Is there a complete gap above band 1 of a hexagonal lattice with plane group p3m1?

An atom in the infinite continuum has H = −∇² + V with

V = −0.6 [cos x + cos y + cos(x − y)] + 0.6 [sin x − sin y − sin(x − y)] + 0.4 [cos(2x − y) + cos(x − 2y) + cos(x + y)].

The coordinates are the phases bᵢ·r of the cell's reciprocal basis, so ∇² = ∂x² + ∂x∂y + ∂y², with energies in units of ħ²b₁²/2m. Reciprocal vectors G = (h, j) have integer entries, and |G|² = h² + hj + j². Bound Δ = min E₂(k) − max E₁(k), over the whole Brillouin zone of the primitive cell.

Bounds are rounded outwards (lower ones down, upper ones up), and squared distances are rounded up. Percentages and bounds on Δ come from the printed numbers, unless marked “before rounding” or “by slope”.

Term by term V ≥ −(0.6×3 + 0.6×3 + 0.4×3) = −4.8, and subdividing the cell proves V ≥ v = −1.29. Treated as separate oscillators (uncertified), the wells give no gap above band 1, to the digits shown.

well at (in units of π) | per primitive cell | V | curvatures κ | quanta √(2κ) | lowest level
(0.57, 0.28) | 3 | −1.29 | 0.599, 1.31 | 1.09, 1.62 | 0.07

Symmetry and time reversal leave 1/12 of the zone, a triangle with corners Γ = (0, 0), M = (1/2, 0) and K = (1/3, 1/3), where |k|² ≤ 1/3. Plane waves up to a cutoff give upper bounds. On the rest H(k) ≥ d(G) = (|G| − |k|max)² − 1.29. If every d exceeds 0.4, subtracting Σ V|G⟩⟨G|V/(d − 0.4) over them (Schur) gives a lower matrix, whose levels below 0.4 are lower bounds at every k. Where a coarse search puts the edges, the two matrices give:

G² up to | waves | least d | E₁ at K | E₂ at K
3 | 13 | (√4 − 0.577)² − 1.29 ≈ 0.7 | [−1.600, −0.395] | [−0.681, −0.003]
4 | 19 | (√7 − 0.577)² − 1.29 ≈ 3.0 | [−0.424, −0.410] | [−0.0681, −0.0595]
13 | 55 | (√16 − 0.577)² − 1.29 ≈ 10.4 | [−0.417200, −0.417192] | [−0.064355, −0.064346]

With 55 waves, the symmetry points and corners show that Δ ≤ −0.064 + 0.418 = 0.354:

k | levels for V = 0 | E₁ | E₂
Γ | 0, 1 (×6) | [−0.510, −0.509] | [0.266, 0.267]
M | 1/4 (×2) | [−0.431, −0.430] | [−0.049, −0.048]
K | 1/3 (×3) | [−0.418, −0.417] | [−0.065, −0.064]

In between, use that H(k) − |k|² is affine in k. Cut the domain into six cells and freeze the lowest state of each centre. Its energy is at least E₁ and convex in k, so the corners prove E₁ ≤ −0.386:

corners | top Ritz value there
Γ, (1/4, 0), (1/6, 1/6) | −0.495, −0.471, −0.456
(1/6, 1/6), (1/3, 1/12), (1/4, 1/4) | −0.459, −0.438, −0.423
(1/4, 0), M, (1/6, 1/6) | −0.467, −0.386, −0.454
(1/4, 1/4), (1/3, 1/12), K | −0.428, −0.426, −0.391
(1/3, 1/12), (5/12, 1/6), K | −0.422, −0.420, −0.396
(1/3, 1/12), M, (5/12, 1/6) | −0.431, −0.423, −0.417

For E₂, cut the domain afresh, and in each cell add to the lower matrix a large multiple of the projector on the centre's lowest state. That has rank one, so the least eigenvalue μ is still at most E₂. For any point c, μ − |k − c|² is concave in k, so its least value at the corners bounds the whole cell. With rounded entries this gives E₂ ≥ −0.088:

corners | μ there | c | squared distance to c | least difference
Γ, (1/4, 0), (1/6, 1/6) | 0.256, 0.079, 0.046 | (1/6, 1/6) | 0.084, 0.021, 0 | 0.046
(1/6, 1/6), (1/3, 1/12), (1/4, 1/4) | 0.047, −0.017, −0.043 | (1/4, 1/4) | 0.021, 0.021, 0 | −0.043
(1/4, 0), M, (1/6, 1/6) | 0.076, −0.088, 0.049 | M | 0.063, 0, 0.084 | −0.088
(1/4, 1/4), (1/3, 1/12), K | −0.039, −0.021, −0.080 | (0.33, 0.33) | 0.020, 0.061, 0.001 | −0.082
(1/3, 1/12), (5/12, 1/6), K | −0.029, −0.058, −0.077 | (0.33, 0.3) | 0.047, 0.014, 0.002 | −0.079
(1/3, 1/12), M, (5/12, 1/6) | −0.026, −0.053, −0.059 | (0.45, 0.11) | 0.018, 0.010, 0.003 | −0.063

Conversely, E₁ ≥ −0.417200 at K and E₂ ≤ −0.064346 there too, so Δ ≤ 0.352854. The slack is the distance to that, as a share of its size. Now bisect the worst cell repeatedly, each half keeping its parent's bound if that is better. Here the corner values and distances aren't rounded. For comparison, the last column uses only that √(E + 1.29) has slope at most 1 in k, with at least as many cells.

cells | max E₁ ≤ | min E₂ ≥ | Δ ≥ | slack | time | Δ ≥, by slope
1 + 1 | −0.332 | −0.124 | 0.208 | 41% | 10 ms | −0.967
6 + 6 | −0.386 | −0.088 | 0.298 | 16% | 78 ms | −0.246
24 + 24 | −0.41700 | −0.06442 | 0.35258 | 0.078% | 0.3 s | 0.112
100 + 24 | −0.417192 | −0.064414 | 0.352778 | 0.022% | 0.6 s | 0.261

So 0.352778 ≤ Δ ≤ 0.352854, and the gap is complete. Before rounding, the cutoff's uncertainty in the two levels behind the upper bound makes up 20% of this interval. Discarding the cells whose bounds rule them out puts the maximum within 0.019 of K and the minimum within 0.016 of K, up to symmetry.

The same proof at other depths gives:

V scaled by | max E₁ | min E₂ | Δ
0.25 | [0.168, 0.169] | [0.265, 0.266] | [0.096, 0.098]
0.5 | [−0.017, −0.016] | [0.176, 0.177] | [0.192, 0.194]
0.75 | [−0.213, −0.212] | [0.066, 0.067] | [0.278, 0.280]
1 | [−0.417200, −0.417192] | [−0.064414, −0.064346] | [0.352778, 0.352854]